A particle in a polyiamond of 42 triangles

·· ·· ▲A ▼B ▲C ▼D ▲E ▼F ··
▼G ▲H ▼I ▲J ▼K ▲L ▼M ▲N ▼O
·· ▼P ▲Q ▼R ▲S ▼T ▲U ▼V ··
▼W ▲X ▼Y ▲Z ▼a ▲b ▼c ▲d ··
▲e ▼f ▲g ▼h ▲i ▼j ▲k ▼l ▲m
·· ·· ▼n ▲o ▼p ·· ·· ·· ··

These equilateral triangles of side 1 are joined along their common edges. Bound the lowest eigenvalue λ₁ of the continuum −∇² with hard walls. Which corners limit the accuracy?

Bounds are rounded outwards (lower ones down, upper ones up), and the tabulated levels μ are rounded down. Gaps come from the printed bounds.

The area is 21√3/2, so Faber–Krahn gives λ₁ ≥ 0.9990. Along the three lattice directions, chord lengths ℓ are at most (6, 5, 5) in L and h; (5, 5, 5) in J, K, i and j; (6, 5, 4) in S, T, Z and a. Each chord costs at least π²/ℓ², |∇ψ|² is 2/3 of the three squared derivatives' sum, and no triangle, listed or not, has a smaller Σ1/ℓ² than the first, so λ₁ ≥ (2π²/3)(1/36 + 1/25 + 1/25) ≥ 0.7091.

Crouzeix–Raviart functions are linear on each triangle and match only at edge midpoints. Their lowest level μ obeys μu = 16u − 4s, where s sums u over the other edges of an edge's two triangles. By Collatz–Wielandt, the largest s/u for any positive u on the 52 inner edges bounds μ from below:

edge | u | s | s/u ≤
AB | 14 | 27 + 23 = 50 | 3.572
AI | 27 | 14 + 33 + 53 = 100 | 3.704
BC | 23 | 14 + 24 + 47 = 85 | 3.696
CD | 24 | 23 + 47 + 19 = 89 | 3.709
CK | 47 | 23 + 24 + 63 + 63 = 173 | 3.681
DE | 19 | 24 + 14 + 33 = 71 | 3.737
EF | 14 | 19 + 33 = 52 | 3.715
EM | 33 | 19 + 14 + 54 + 34 = 121 | 3.667
GH | 16 | 33 + 25 = 58 | 3.625
HI | 33 | 27 + 16 + 25 + 53 = 121 | 3.667
HP | 25 | 16 + 33 + 43 = 92 | 3.680
IJ | 53 | 27 + 33 + 63 + 72 = 195 | 3.680
JK | 63 | 47 + 53 + 72 + 63 = 235 | 3.731
JR | 72 | 53 + 63 + 70 + 83 = 269 | 3.737
KL | 63 | 47 + 63 + 54 + 71 = 235 | 3.731
LM | 54 | 33 + 63 + 71 + 34 = 201 | 3.723
LT | 71 | 63 + 54 + 82 + 66 = 265 | 3.733
MN | 34 | 33 + 54 + 16 + 24 = 127 | 3.736
NO | 16 | 34 + 24 = 58 | 3.625
NV | 24 | 34 + 16 + 39 = 89 | 3.709
PQ | 43 | 25 + 70 + 63 = 158 | 3.675
QR | 70 | 72 + 43 + 63 + 83 = 261 | 3.729
QY | 63 | 43 + 70 + 51 + 70 = 234 | 3.715
RS | 83 | 72 + 70 + 82 + 86 = 310 | 3.735
ST | 82 | 71 + 83 + 86 + 66 = 306 | 3.732
Sa | 86 | 83 + 82 + 80 + 76 = 321 | 3.733
TU | 66 | 71 + 82 + 39 + 54 = 246 | 3.728
UV | 39 | 24 + 66 + 54 = 144 | 3.693
Uc | 54 | 66 + 39 + 60 + 36 = 201 | 3.723
WX | 23 | 51 + 34 = 85 | 3.696
XY | 51 | 63 + 23 + 34 + 70 = 190 | 3.726
Xf | 34 | 23 + 51 + 19 + 34 = 127 | 3.736
YZ | 70 | 63 + 51 + 80 + 67 = 261 | 3.729
Za | 80 | 86 + 70 + 67 + 76 = 299 | 3.738
Zh | 67 | 70 + 80 + 48 + 51 = 249 | 3.717
ab | 76 | 86 + 80 + 60 + 58 = 284 | 3.737
bc | 60 | 54 + 76 + 58 + 36 = 224 | 3.734
bj | 58 | 76 + 60 + 46 + 33 = 215 | 3.707
cd | 36 | 54 + 60 + 17 = 131 | 3.639
dl | 17 | 36 + 16 + 9 = 61 | 3.589
ef | 19 | 34 + 34 = 68 | 3.579
fg | 34 | 34 + 19 + 48 + 25 = 126 | 3.706
gh | 48 | 67 + 34 + 25 + 51 = 177 | 3.688
gn | 25 | 34 + 48 + 10 = 92 | 3.680
hi | 51 | 67 + 48 + 46 + 29 = 190 | 3.726
ij | 46 | 58 + 51 + 29 + 33 = 171 | 3.718
ip | 29 | 51 + 46 + 11 = 108 | 3.725
jk | 33 | 58 + 46 + 16 = 120 | 3.637
kl | 16 | 17 + 33 + 9 = 59 | 3.688
lm | 9 | 17 + 16 = 33 | 3.667
no | 10 | 25 + 11 = 36 | 3.600
op | 11 | 29 + 10 = 39 | 3.546

So μ ≥ 16 − 4×299/80 = 21/20, from Za. Liu's bound 1/λ₁ ≤ 1/μ + (0.1893h)² allows for what such functions miss on triangles of side h. With h = 1 it gives λ₁ ≥ 1.011. From above, take a continuous piecewise linear ψ with these values on the lattice with h = 1/2, where dots lie on the wall:

             ·   ·   ·   ·   ·   ·   ·
           ·   3   5   5   4   2   ·
 ·   ·   ·   5   9  10   9   6   ·   ·   ·
   ·   2   6  11  14  14  11   6   2   ·
     ·   5  11  15  17  15  10   5   ·
       ·   7  14  18  18  14   7   ·
 ·   ·   ·  10  16  18  16  10   ·
   ·   2   7  13  16  16  12   6   ·
     ·   5   9  13  13  11   7   3   ·
   ·   2   5   8   9   8   5   3   1   ·
 ·   ·   ·   4   5   5   ·   ·   ·   ·   ·
           ·   2   2   ·
             ·   ·   ·

With Σψ² = 6184 and Σψψ′ = 17025 over neighbouring pairs, λ₁ ≤ 32(18552 − 17025)/(18552 + 17025) ≤ 1.374. On finer meshes, the same two methods give:

h | edges | μ | lower | upper | gap/upper | time
1/2 | 230 | 1.2235 | 1.210 | 1.364 | 11% | 10 ms
1/4 | 964 | 1.260 | 1.256 | 1.311 | 4.2% | 20 ms
1/8 | 3944 | 1.274 | 1.273 | 1.294 | 1.6% | 60 ms
1/16 | 15952 | 1.27975 | 1.2795 | 1.2872 | 0.60% | 0.8 s (also bounding λ₂ to λ₅)

The finest mesh also proves λ₂ ≥ ρ = 2.57. For a normalized trial state u of energy Λ < ρ and a field σ with div σ = −Λu, let η² = ∫|σ − ∇u|². Lehmann–Goerisch gives 1/λ₁ ≤ 1/Λ + ρη²/(Λ²(ρ − Λ)).

degree | triangles | η² | lower | upper Λ | gap/upper | time
2 | 168 | 0.014 | 1.265 | 1.2933 | 2.2% | 20 ms
4 | 168 | 0.0034 | 1.2786 | 1.28546 | 0.53% | 30 ms
2 | 300, graded | 0.0019 | 1.2812 | 1.28502 | 0.30% | 20 ms
4 | 432, graded | 1.62×10⁻⁵ | 1.283315 | 1.283348 | 0.0026% | 50 ms

At a corner of angle θ, ψ grows as r to the power 180°/θ. With degree 4 and no grading, the small triangles that touch singular corners hold these shares of η²:

corner shared by | angle | exponent | share
PQWXY | 300° | 3/5 | 57.3%
EFMNO | 300° | 3/5 | 20.1%
UVcd | 240° | 3/4 | 9.2%
ijkp | 240° | 3/4 | 5.9%
AGHI | 240° | 3/4 | 3.1%
efgn | 240° | 3/4 | 2.3%
WXef | 240° | 3/4 | 1.8%
the other three together | – | – | <0.1%

The rest of the mesh holds 0.3%.